Weighted clusters for the transverse-field Ising ferromagnet on the doubled tungsten carbide net, J = (−1, −1), h = 7

Spins 1/2 with Pauli matrices X, Y, Z sit on the infinite doubled tungsten carbide net (two copies, or layers, joined site by site). Its 3D cell has four sites (A1 to A4), and A3(−1,0,0) is A3 shifted by (−1,0,0) cells. Each cell's 14 bonds form two symmetry classes:
class 1, J₁ = −1: A1–A3, A1–A3(−1,0,0), A1–A3(0,1,0), A1–A3(0,0,1), A1–A3(−1,0,1), A1–A3(0,1,1), A2–A4, A2–A4(−1,0,0), A2–A4(0,1,0), A2–A4(0,0,1), A2–A4(−1,0,1), A2–A4(0,1,1) (in a layer, making separate nets)
class 2, J₂ = −1: A1–A2, A3–A4 (rungs, making dimers)
H = Σ J ZᵢZⱼ − h Σ Xᵢ counts each bond once, with h = 7. Bound the ground-state energy per site, e.

Bounds are rounded outwards (lower ones down, upper ones up). Gaps and percentages come from the printed numbers.

Let z₁, z₂ be the means of ⟨ZZ⟩ over each class and x that of ⟨X⟩ over the sites. Then e = −3z₁ − 0.5 z₂ − 7x. A site's X term anticommutes with its half of its bonds, of norm 3.5. Their squares add, so e ≥ −√(7² + 3.5²) ≥ −7.8263.

Any state bounds e from above. These repeat a unit along the given cell vectors, perhaps with commuting or disjoint gates on top, so that interval arithmetic can evaluate them on the infinite lattice.
optimized unit | repeated by | e ≤
four unentangled spins | (1,0,0) (0,1,0) (0,0,1) | −7 + 10⁻⁶
four spins with 14 commuting gates exp(−iθSᶻSᶻ), one a bond, in local axes | (1,0,0) (0,1,0) (0,0,1) | −7.1221
one 16-site cluster | (2,2,0) (1,0,1) (0,1,1) | −7.0688
one 16-site cluster joined by four 4-site gates | (1,2,0) (1,0,1) (1,0,−1) | −7.1056

For Anderson's cluster bound, spread one cell's total couplings, −12 for z₁, −2 for z₂ and −28 for x, over the matching terms in a cluster, to make an operator W. Averaged over its symmetry copies, ⟨W⟩ = 4e in the ground state, so e ≥ λ/4 for its lowest eigenvalue λ. The weights can be tuned, and other terms added with weights that cancel over equivalent places, since neither changes that average. These are six of 42 clusters tried with tuned weights, each the best trade-off of bound and simplicity in its size range, except III, picked as a weaker contrast:
I, a class-1 square with one of its 19 neighbours: A1, A3, A1(1,0,0), A3(0,0,1), A4
II, A1 with six of its seven neighbours: A1, A3(−1,0,0), A3(0,1,0), A3(−1,0,1), A3(0,1,1), A3(0,0,1), A2
III, a class-1 square with three of its 19 neighbours: A1, A3, A1(1,0,0), A3(0,0,1), A1(0,−1,0), A4, A4(0,0,1)
IV, A1 with its seven neighbours: A1, A2, A3, A3(−1,0,0), A3(0,1,0), A3(0,0,1), A3(−1,0,1), A3(0,1,1)
V, A1 with its seven neighbours and two further sites: A1, A2, A3, A3(−1,0,0), A3(0,1,0), A3(0,0,1), A3(−1,0,1), A3(0,1,1), A1(0,0,1), A1(0,0,−1)
VI, a class-2 bond with its twelve neighbours: A1, A2, A3, A4, A3(−1,0,0), A3(0,1,0), A3(0,0,1), A4(−1,0,0), A4(0,1,0), A4(0,0,1), A3(−1,0,1), A3(0,1,1), A4(−1,0,1), A4(0,1,1)

The table has certified lower bounds on e, with the number of free weights in brackets. The gap is from a row's best bound to the best trial state's energy, relative to that energy's magnitude, 7.1221.
cluster | sites | bonds by class | equal weights | tuned weights | added pair terms | added three-site terms | gap | seconds
I | 5 | 4+1 | −7.4896 | −7.3937 (4) | −7.3937 (6) | −7.3937 (13) | 3.8% | 0.1
II | 7 | 5+1 | −7.5525 | −7.2526 (6) | −7.2526 (25) | −7.2526 (108) | 1.8% | 0.5
III | 7 | 6+2 | −7.4803 | −7.3126 (2) | −7.3098 (5) | −7.3097 (12) | 2.6% | 0.3
IV | 8 | 6+1 | −7.5480 | −7.2248 (2) | none free | none free | 1.4% | 0.5
V | 10 | 12+1 | −7.3971 | −7.2137 (4) | −7.2061 (9) | −7.2061 (28) | 1.2% | 1
VI | 14 | 12+7 | −7.4296 | −7.1968 (2) | −7.1955 (4) | not run | 1.0% | 14
On VI, tuned weights close 76% of the gap from −7.4296 and added pair terms 0.42%.

Number the sites of IV from 1 to 8. Each row's terms share its weight evenly.
for | terms | equal weight | mean in a ground state of that W | tuned weight
z₁ | 1–3, 1–4, 1–5, 1–6, 1–7, 1–8 | −12 | 0.338 | −12
z₂ | 1–2 | −2 | 0.338 | −2
x | 1 | −3.5 | 0.713 | −20
x | 2 | −3.5 | 0.938 | −1.2
x | 3, 4, 5, 6, 7, 8 | −21 | 0.938 | −6.8
Equal weights let x be 0.713 on site 1 but 0.938 on the equivalent site 3. Tuning gives these two terms the weights −20 and −1.1, and both means become 0.943 in a mixture of the tuned W's lowest states. With these rounded weights, interval Cholesky factorization proves W ≥ −28.8990, so e ≥ −7.2248.

The best lower bound is the table's entry for VI with added pair terms, whose certificate isn't printed. So −7.1955 ≤ e ≤ −7.1221, which is 0.1221 to 0.1955 below the unentangled state's −7. Quantum Monte Carlo on 864 sites at temperature 1/10 gives an uncertified −7.1347 ± 0.0021, 83% of the way from the lower bound to the upper.
uncertified mean | optimum of cluster VI | best trial state | difference × coefficient in e
z₁ | 0.1566 | 0.0682 | 0.2652
z₂ | 0.1091 | 0.0682 | 0.0205
x | 0.9530 | 0.9833 | −0.2121
The last column adds up to 0.0736, which differs from cluster VI's gap of 0.0734 owing to rounding.

Retuning cluster V, without added terms, at other values of h gives these bounds, beside its uncertified means:
h | e ≥ | z₁ | z₂ | x
1 | −3.5716 | 0.98 | 0.98 | 0.14
3 | −4.1541 | 0.80 | 0.81 | 0.45
5 | −5.4183 | 0.39 | 0.39 | 0.81
9 | −9.1428 | 0.10 | 0.11 | 0.98
11 | −11.1074 | 0.07 | 0.08 | 0.99
15 | −15.0719 | 0.05 | 0.05 | 0.99
Used as a trial state at another h, the original ground state has energy e + (−x)(h − 7), which can't be below that row's bound. Since e ≤ −7.1221, h = 15 gives x ≤ (−15.0719 + 7.1221)/(−8) ≤ 0.994 and h = 5 gives x ≥ (−5.4183 + 7.1221)/2 ≥ 0.851.